A particle in a dodecomino with one partition

· A B · ·
C D E F G
H I J K L

A to L are unit squares. A wall of zero thickness stands between A and D. Bound the lowest eigenvalue λ of the continuum −∇² in the lettered region, with ψ = 0 on its walls. Then bound the probabilities of some well-occupied squares.

Bounds, including those on probabilities, are rounded outwards (lower ones down, upper ones up). Gaps and the probabilities' ranges come from the printed bounds.

Enlarging the region lowers λ, so the enclosing 5×3 box gives λ ≥ π²(1/25 + 1/9) ≥ 1.491. Rounding it into a disc of the same area 12 also lowers it (Faber–Krahn), so λ ≥ 2.4048²π/12 ≥ 1.514. Along a wall-to-wall chord of length ℓ, the kinetic energy is at least π²/ℓ² per unit probability. Summed over the axis-parallel chords through a point, 1/ℓ² is 1/25 + 1/9 = 34/225 in E and J; 1/25 + 1/4 = 29/100 in C, D, F, G, H, I, K and L; 1/9 + 1/4 = 13/36 in B; 1/4 + 1 = 5/4 in A. So λ ≥ 34π²/225 ≥ 1.491.

The inscribed 5×2 rectangle CDEFGHIJKL gives λ ≤ 29π²/100 ≤ 2.863. A better trial state mixes the normalized ground states of two rectangles, each extended by zero: u₁ on CDEFGHIJKL (5×2, level 2.863) and u₂ on BEJ (1×3, level 10.97). Where they overlap, (∫uᵢuⱼ, ∫∇uᵢ·∇uⱼ) is (0.457, 0.682) for u₁u₂. These are rounded to the safe side, and ψ = 25u₁ + 2u₂ has ∫ψ² ≥ 674.7 and ∫|∇ψ|² ≤ 1901.455, so λ ≤ 2.819.

Hersch's method gives each shared edge its own number p, and adds p∫ψ² over that edge to the energy on one side and −p∫ψ² on the other, which changes nothing in total. Each square then separates into intervals with these Robin coefficients at their ends (∞ at walls), and λ is at least the lowest square's level. The table gives each interval's two coefficients and its ground state, with rounded constants and coordinates measured within the square, and adds up the exact levels, each rounded down.

square | x ends: ground state | y ends: ground state | level ≥
A | (∞, −2.73): sinh(2.71x) | (∞, ∞): sin(πy) | −7.321 + 9.869 = 2.548
B | (2.73, ∞): sin(2.42(1−x)) | (−1.91, ∞): sinh(1.81(1−y)) | 5.841 − 3.278 = 2.563
C | (∞, −0.96): sin(0.345x) | (−0.03, ∞): sin(1.55(1−y)) | 0.119 + 2.407 = 2.526
D | (0.96, −0.64): sinh(0.516x + 0.60) | (0.17, ∞): sin(1.67(1−y)) | −0.267 + 2.795 = 2.528
E | (0.64, 0.64): cos(1.07x − 0.54) | (0.18, 1.91): sin(1.17(1−y) + 0.55) | 1.154 + 1.374 = 2.528
F | (−0.64, 0.96): sinh(0.516(1−x) + 0.60) | (0.17, ∞): sin(1.67(1−y)) | −0.267 + 2.795 = 2.528
G | (−0.96, ∞): sin(0.345(1−x)) | (−0.03, ∞): sin(1.55(1−y)) | 0.119 + 2.407 = 2.526
H | (∞, −1): x | (∞, 0.03): sin(1.59y) | 2.527
I | (1, −0.23): sin(0.654x + 0.58) | (∞, −0.17): sin(1.45y) | 0.427 + 2.115 = 2.542
J | (0.23, 0.23): cos(0.666x − 0.33) | (∞, −0.18): sin(1.45y) | 0.442 + 2.093 = 2.535
K | (−0.23, 1): sin(0.654(1−x) + 0.58) | (∞, −0.17): sin(1.45y) | 0.427 + 2.115 = 2.542
L | (−1, ∞): (1−x) | (∞, 0.03): sin(1.59y) | 2.527

Hence λ ≥ 2.526, set by C and G. Subdividing tightens this. Each row below uses the optimal p on its grid for the lower bound, and Rayleigh–Ritz with piecewise biquadratic functions for the upper one. Graded parts grow as 1:3:5:… from both ends.

parts per side | numbers p | functions | lower | upper | gap/upper | time
1 | 15 | 31 | 2.534 | 2.712 | 6.6% | 8 ms
2 equal | 78 | 157 | 2.581 | 2.684 | 3.8% | 20 ms
4 equal | 348 | 697 | 2.620 | 2.673 | 2.0% | 40 ms
8 equal | 1464 | 2929 | 2.642 | 2.669 | 1.0% | 0.1 s
8 graded | 1464 | 2929 | 2.653 | 2.665 | 0.45% | 0.2 s
16 graded | 6000 | 12001 | 2.6605 | 2.6640 | 0.13% | 0.8 s

The certificate's 2.526 closes 88% of the gap between Faber–Krahn's 1.514 and the upper bound 2.6640.

Add a potential ±v where the ground state has probability P. As a trial state it gives λ(±v) ≤ λ ± vP, so with λ ≤ 2.6640, Hersch's lower bounds on λ(+v) and λ(−v) confine P.

place | v | λ(+v) ≥ | λ(−v) ≥ | proved range of P | best trial state
E | 0.5 | 2.7776 | 2.5271 | 22.7% to 27.4% | 24.9%
J | 0.5 | 2.7469 | 2.5621 | 16.5% to 20.4% | 18.5%
D | 0.5 | 2.7168 | 2.5901 | 10.5% to 14.8% | 12.6%
F | 0.5 | 2.7157 | 2.5912 | 10.3% to 14.6% | 12.4%